Interstitial ordering on the NbO net, with V₁, V₂, W₁ and W₂

The infinite NbO net consists of the integer points (x, y, z) with one or two odd coordinates, with metric R² = x² + y² + z². Each site has an occupation n = 0 or 1, and H = Σ V nᵢnⱼ + Σ W nᵢnⱼnₖ, counting each pair once, with couplings labelled by symmetry class. The particles model guest atoms in the octahedral holes of a bcc metal, ignoring any lower symmetry of the host. W₁ acts on every image of the right triangle (1,0,0), (0,1,0), (1,1,0) (4 per site). W₂ acts on every image of the equilateral triangle (1,0,0), (0,1,0), (0,0,1) (8/3 per site).

class | R² | example | pairs per site
1 | 1 | (1,0,0) to (1,1,0) | 2
2 | 2 | (1,0,0) to (0,1,0) | 4

Bound the least energy per site E₀ at each filling θ from 0 to 1, for (V₁, V₂, W₁, W₂) = (6, 4, −1, 3), (6, 2, −1, −2), (10, 5, −3, 3), (8, −1, −1, 2) and (6, 4, 2, −3).

With spatial averages θ = ⟨n⟩, P = ⟨nᵢnⱼ⟩ and T = ⟨nᵢnⱼnₖ⟩, the energy per site is E = 2V₁P₁ + 4V₂P₂ + 4W₁T₁ + (8/3)W₂T₂. An inequality that holds in every state of a small cluster can be averaged over all the cluster's symmetry images. That makes it a linear constraint on these moments in any configuration, periodic or not. Below, a, b, c, … are the values on a cluster's sites, in order, and brackets give the classes of their pairs. Coexisting domains of two structures attain the chord between their points (θ, E). Kanamori's method proves a chord to be E₀ by writing E minus the chord as a sum of nonnegative terms.

For (6, 4, −1, 3), E = 12P₁ + 16P₂ − 4T₁ + 8T₂. A search of periodic cells suggests these structures, with moments (θ, P₁, P₂, T₁, T₂):
I: the empty lattice; (0, 0, 0, 0, 0); E = 0
II: particles only where y + z ≡ 0 mod 2 (3-site cell); (1/3, 0, 0, 0, 0); E = 0
III: vacancies only where x + y ≡ 0 mod 2 (3-site cell); (2/3, 1/3, 1/3, 0, 0); E = 28/3
IV: the full lattice; (1, 1, 1, 1, 1); E = 32

On the right triangle a (1,0,0), b (0,1,0), c (1,1,0) [ac, bc in class 1; abc in T₁], ⟨ac(1−b) + bc(1−a)⟩ = 2P₁ − 2T₁, so L₁ = P₁ − T₁ ≥ 0.
Chord I–II is exact, as E = 4L₁ + 8P₁ + 16P₂ + 8T₂ ≥ 0.
On the equilateral triangle a (1,0,0), b (0,1,0), c (0,0,1) [all pairs in class 2; abc in T₂], L₂ = ⟨(1−a)(1−b)(1−c)⟩ = 1 − 3θ + 3P₂ − T₂ ≥ 0.
On (1,0,0), (0,1,0), (1,1,0) [ac, bc in class 1; ab in 2; abc in T₁], L₃ = ⟨(1−a)(1−b)(1−c)⟩ = 1 − 3θ + 2P₁ + P₂ − T₁ ≥ 0.
Chord II–III is exact, as E − (28θ − 28/3) = (10/3)L₂ + 6L₃ + 2T₁ + (34/3)T₂ ≥ 0.
On (1,0,0), (1,1,0) [in class 1], L₄ = ⟨(1−a)(1−b)⟩ = 1 − 2θ + P₁ ≥ 0.
On the sites of L₂, ⟨a(1−b)(1−c) + b(1−a)(1−c) + c(1−a)(1−b)⟩ = 3θ − 6P₂ + 3T₂, so L₅ = θ − 2P₂ + T₂ ≥ 0.
Chord III–IV is exact, as E − (68θ − 36) = 28L₂ + 4L₃ + 4L₄ + 36L₅ ≥ 0.

So at chemical potential μ the ground state has θ = 1/3 for 0 < μ < 28 and θ = 2/3 for 28 < μ < 68. A linear program at fixed θ also bounds E₀, starting from the range that the one-site moment leaves each term alone (Fréchet's inequalities). The table gives its bound at the θ of II and III as larger clusters are admitted, and the worst gap there, relative to the 116/27 by which III beats a random arrangement with the same θ, which has E = 368/27.

θ | 1/3 | 2/3 | gap
each term alone (Fréchet) | −4/3 | 20/3 | 62%
plus L on ≤ 3 sites | 0 | 28/3 | 0

For (6, 2, −1, −2), E = 12P₁ + 8P₂ − 4T₁ − (16/3)T₂. The candidates are:
I: θ = 0, E = 0
II: θ = 1/3, E = 0
V: particles only where x + y + z ≡ 0 mod 2 (6-site cell); (1/2, 0, 1/2, 0, 1/2); E = 4/3
IV: θ = 1, E = 32/3

On the sites of L₂, ⟨ab(1−c) + ac(1−b) + bc(1−a)⟩ = 3P₂ − 3T₂, so L₆ = P₂ − T₂ ≥ 0.
Chord I–II is exact, as E = 4L₁ + (16/3)L₆ + 8P₁ + (8/3)P₂ ≥ 0.
Chord II–V is exact, as E − (8θ − 8/3) = (4/3)L₁ + (8/3)L₃ + (16/3)L₆ + (16/3)P₁ ≥ 0.
Chord V–IV is exact, as E − ((56/3)θ − 8) = (4/3)L₁ + (8/3)L₃ + (16/3)L₄ + (16/3)L₆ ≥ 0.
So θ = 1/3 for 0 < μ < 8 and θ = 1/2 for 8 < μ < 56/3. At θ = 1/2 the linear program's bound, with Fréchet's inequalities always kept, drops from 4/3 to 2/3 without L₃ and 1 without L₆. No other single L matters there.

For (10, 5, −3, 3), E = 20P₁ + 20P₂ − 12T₁ + 8T₂. The candidates are:
I: θ = 0, E = 0
II: θ = 1/3, E = 0
VI: vacancies only at (0,0,1), (1,0,1), with periods (2,0,0), (0,2,0), (0,0,2) (6-site cell); (2/3, 1/2, 1/3, 1/3, 0); E = 38/3
IV: θ = 1, E = 36

Chord I–II is exact, as E = 12L₁ + 8P₁ + 20P₂ + 8T₂ ≥ 0.
On (1,0,0), (0,1,0), (1,1,0) [ab in class 2; abc in T₁], L₇ = ⟨ab(1−c)⟩ = P₂ − T₁ ≥ 0.
Chord II–VI is exact, as E − (38θ − 38/3) = (8/3)L₂ + 10L₃ + 2L₇ + (32/3)T₂ ≥ 0.
Chord VI–IV is exact, as E − (70θ − 34) = 24L₂ + 10L₃ + 32L₅ + 2L₇ ≥ 0.
So θ = 1/3 for 0 < μ < 38 and θ = 2/3 for 38 < μ < 70.

For (8, −1, −1, 2), E = 16P₁ − 4P₂ − 4T₁ + (16/3)T₂. The candidates are:
I: θ = 0, E = 0
VII: particles only at (0,1,0), (0,0,1), with periods (2,0,0), (0,2,0), (0,0,2) (6-site cell); (1/3, 0, 1/6, 0, 0); E = −2/3
V: θ = 1/2, E = 2/3
III: θ = 2/3, E = 4
IV: θ = 1, E = 40/3

Chord I–VII is exact, as E + 2θ = 4L₁ + 2L₅ + 12P₁ + (10/3)T₂ ≥ 0.
On a (1,0,0), b (0,1,0), c (1,1,0), d (0,0,1), e (1,0,1) [ac, ae, bc, de in 1; bd, ce in 2; abc, ace, ade in T₁; abd in T₂], L₈ = ⟨cde(1−a) + (1−a)(1−c)(1−d)(1−e) + bc(1−a)(1−d) + d(1−a)(1−b)(1−c)⟩ = 1 − 3θ + 4P₁ − 3T₁ + T₂ ≥ 0.
Chord VII–V is exact, as E − (8θ − 10/3) = 2L₅ + (10/3)L₈ + (8/3)P₁ + 6T₁ ≥ 0.
Chord V–III is exact, as E − (20θ − 28/3) = (20/3)L₃ + (8/3)L₄ + (16/3)L₅ + (8/3)T₁ ≥ 0.
Chord III–IV is exact, as E − (28θ − 44/3) = (8/3)L₂ + 4L₃ + 8L₄ + 8L₅ ≥ 0.
So θ = 1/3 for −2 < μ < 8, θ = 1/2 for 8 < μ < 20 and θ = 2/3 for 20 < μ < 28. At θ = 1/2 the linear program's bound drops from 2/3 to 0 without L₅. No other single L matters there.

For (6, 4, 2, −3), E = 12P₁ + 16P₂ + 8T₁ − 8T₂. The candidates are:
I: θ = 0, E = 0
II: θ = 1/3, E = 0
V: θ = 1/2, E = 4
III: θ = 2/3, E = 28/3
IV: θ = 1, E = 28

Chord I–II is exact, as E = 8L₆ + 12P₁ + 8P₂ + 8T₁ ≥ 0.
On the octahedron a (1,0,0), b (0,1,0), c (1,1,0), d (0,0,1), e (1,0,1), f (0,1,1), add these lines, whose means follow the arrows:
  −(a + b + c + d + e + f) → −6θ
  ab + ad + bd + ce + cf + ef → 6P₂
  abc + ace + ade + bcf + bdf + def → 6T₁
  −2(abd + cef) → −4T₂
Over 2⁶ states the least sum is −2, so L₉ = 1 − 3θ + 3P₂ + 3T₁ − 2T₂ ≥ 0.
Chord II–V is exact, as E − (24θ − 8) = 6L₃ + 4L₆ + 2L₉ + 8T₁ ≥ 0.
Chord V–III is exact, as E − (32θ − 12) = 4L₃ + 4L₄ + 4L₉ ≥ 0.
On the sites of L₃, ⟨a(1−b)(1−c) + b(1−a)(1−c)⟩ = 2θ − 2P₁ − 2P₂ + 2T₁, so L₁₀ = θ − P₁ − P₂ + T₁ ≥ 0.
Chord III–IV is exact, as E − (56θ − 28) = 8L₂ + 20L₄ + 8L₁₀ ≥ 0.
So θ = 1/3 for 0 < μ < 24, θ = 1/2 for 24 < μ < 32 and θ = 2/3 for 32 < μ < 56.

The searches whose results were kept took 1 s.